Spin-1 Ising chain, with J₁, J₂, D and h

An infinite chain has spins S = 0 or ±1. The energy is the sum over i of w = J₁Sᵢ₋₁Sᵢ + J₂Sᵢ₋₂Sᵢ + DSᵢ² − hSᵢ. Bound the least energy per site, E₀, over all sequences, for (J₁, J₂, D, h) = (−2, 3, 2, 4), (1, 1, 3, 4) and (4, 3, 1, 2).

A sequence is a walk v → v′ on 9 states, the last two symbols, and w(x) is the cost of appending x. For any function u, u(v′) − u(v) telescopes, so E₀ ≥ min [w + u(v′) − u(v)] over all steps. Any cycle's mean cost is an upper bound, and the best u reaches the minimum mean cycle.

For (−2, 3, 2, 4), no step is cheaper than appending + to −+, so E₀ ≥ −2 − 3 + 2 − 4 = −7. Let fₖ(v) = min [w + fₖ₋₁(v′)], with f₀ = 0, be the least cost of k steps from v.

v | w(+) | w(0) | w(−) | f₁ | f₂ | f₃ | f₄
++ | −1 | 0 | 5 | −1 | −2 | −3 | −6
+0 | 1 | 0 | 3 | 0 | −3 | −6 | −7
+− | 3 | 0 | 1 | 0 | −5 | −9 | −10
0+ | −4 | 0 | 8 | −4 | −5 | −6 | −7
00 | −2 | 0 | 6 | −2 | −6 | −7 | −8
0− | 0 | 0 | 4 | 0 | −7 | −9 | −10
−+ | −7 | 0 | 11 | −7 | −8 | −9 | −10
−0 | −5 | 0 | 9 | −5 | −9 | −10 | −11
−− | −3 | 0 | 7 | −3 | −10 | −11 | −12

Cutting the walk into free pieces of k steps gives E₀ ≥ min fₖ/k = −7, −5, −11/3, −3. Karp's algorithm finds the cycle (++00), which gives E₀ ≤ −3/2, leaving gaps of 65%, 41%, 25%, 18%. Gaps are relative to the full range of the energy per site, from the minimum to the maximum mean cycle, 17/2. Take u = min [fₖ + (3/2)k] over k = 0 to 4. Then no excess Δ = w + u(v′) − u(v) + 3/2 is negative:

v | u | Δ(+) | Δ(0) | Δ(−)
++ | 0 | 1/2 | 0 | 2
+0 | −3/2 | 3/2 | 0 | 3/2
+− | −9/2 | 7/2 | 0 | 0
0+ | −5/2 | 0 | 5/2 | 15/2
00 | −3 | 0 | 3/2 | 6
0− | −9/2 | 1/2 | 0 | 3
−+ | −11/2 | 0 | 11/2 | 27/2
−0 | −6 | 0 | 9/2 | 12
−− | −7 | 0 | 5/2 | 17/2

Δ vanishes along 00 → 0+ → ++ → +0 → 00, which repeats (++00), so E₀ = (J₁ + 2D − 2h)/4 = −3/2. No other cycle ties. A cheapest fault, …(++00) +++00 (++00)…, pays 1/2 on ++ → ++. Now vary h ≥ 0 alone. As E₀ is concave, certificates at the crossings and limits (not shown) prove the whole table.

a ground state | E₀ | range
(++−−) | −1 | 0 ≤ h ≤ 3
(++00) | (1 − h)/2 | 3 ≤ h ≤ 5
(+) | 3 − h | h ≥ 5

For (1, 1, 3, 4), no step is cheaper than appending + to −−, so E₀ ≥ −1 − 1 + 3 − 4 = −3.

v | w(+) | w(0) | w(−) | f₁ | f₂ | f₃ | f₄
++ | 1 | 0 | 5 | 0 | 0 | −1 | −1
+0 | 0 | 0 | 6 | 0 | −1 | −1 | −1
+− | −1 | 0 | 7 | −1 | −2 | −2 | −2
0+ | 0 | 0 | 6 | 0 | 0 | −1 | −1
00 | −1 | 0 | 7 | −1 | −1 | −1 | −2
0− | −2 | 0 | 8 | −2 | −3 | −3 | −3
−+ | −1 | 0 | 7 | −1 | −1 | −1 | −2
−0 | −2 | 0 | 8 | −2 | −2 | −2 | −3
−− | −3 | 0 | 9 | −3 | −4 | −4 | −4

So E₀ ≥ min fₖ/k = −3, −2, −4/3, −1. Karp's algorithm finds the cycle (+00), which gives E₀ ≤ −1/3, leaving gaps of 29%, 18%, 11%, 7.1%. Gaps are relative to the full range, 28/3. Take u = min [fₖ + (1/3)k] over k = 0 to 4. Then no excess Δ = w + u(v′) − u(v) + 1/3 is negative:

v | u | Δ(+) | Δ(0) | Δ(−)
++ | 0 | 4/3 | 0 | 4
+0 | −1/3 | 2/3 | 0 | 13/3
+− | −4/3 | 0 | 0 | 16/3
0+ | 0 | 1/3 | 0 | 5
00 | −2/3 | 0 | 1/3 | 17/3
0− | −7/3 | 0 | 1 | 22/3
−+ | −2/3 | 0 | 2/3 | 20/3
−0 | −5/3 | 0 | 4/3 | 23/3
−− | −10/3 | 0 | 2 | 28/3

Δ vanishes along 00 → 0+ → +0 → 00, which repeats (+00), so E₀ = (D − h)/3 = −1/3. No other cycle ties. A cheapest fault, …(+00) 0 (+00)…, pays 1/3 on 00 → 00. Now vary D alone.

a ground state | E₀ | range
(+) | D − 2 | D ≤ 0
(++0) | (2D − 6)/3 | 0 ≤ D ≤ 3/2
(++00) | (2D − 7)/4 | 3/2 ≤ D ≤ 5/2
(+00) | (D − 4)/3 | 5/2 ≤ D ≤ 4
(0) | 0 | D ≥ 4

For (4, 3, 1, 2), no step is cheaper than appending + to −−, so E₀ ≥ −4 − 3 + 1 − 2 = −8.

v | w(+) | w(0) | w(−) | f₁ | f₂ | f₃ | f₄
++ | 6 | 0 | −4 | −4 | −6 | −8 | −10
+0 | 2 | 0 | 0 | 0 | −5 | −5 | −9
+− | −2 | 0 | 4 | −2 | −4 | −6 | −8
0+ | 3 | 0 | −1 | −1 | −3 | −5 | −7
00 | −1 | 0 | 3 | −1 | −2 | −4 | −6
0− | −5 | 0 | 7 | −5 | −5 | −9 | −11
−+ | 0 | 0 | 2 | 0 | −4 | −6 | −8
−0 | −4 | 0 | 6 | −4 | −5 | −7 | −9
−− | −8 | 0 | 10 | −8 | −8 | −12 | −14

So E₀ ≥ min fₖ/k = −8, −4, −4, −7/2. Karp's algorithm finds the cycle (++−), which gives E₀ ≤ −2, leaving gaps of 50%, 17%, 17%, 13%. Gaps are relative to the full range, 12. Take u = min [fₖ + 2k] over k = 0 to 4. Then no excess Δ = w + u(v′) − u(v) + 2 is negative:

v | u | Δ(+) | Δ(0) | Δ(−)
++ | −2 | 8 | 3 | 0
+0 | −1 | 5 | 3 | 0
+− | 0 | 0 | 0 | 0
0+ | 0 | 3 | 1 | 1
00 | 0 | 1 | 2 | 2
0− | −3 | 0 | 3 | 6
−+ | 0 | 0 | 1 | 4
−0 | −2 | 0 | 4 | 7
−− | −6 | 0 | 6 | 12

Δ vanishes along +− → −+ → ++ → +−, which repeats (++−), so E₀ = (3D − J₁ − J₂ − h)/3 = −2. Other cycles, such as (++−−), have no excess either. In all, 5 steps on 4 states lie on such cycles. The largest eigenvalue of their adjacency matrix is the root 1.2207 of x⁴ − x − 1, whose logarithm, 0.199, is the residual entropy per site. Now vary h ≥ 0 alone.

a ground state | E₀ | range
(++−−) | −2 | 0 ≤ h ≤ 2
(++−) | (−4 − h)/3 | 2 ≤ h ≤ 13
(++0) | (9 − 2h)/3 | 13 ≤ h ≤ 15
(+) | 8 − h | h ≥ 15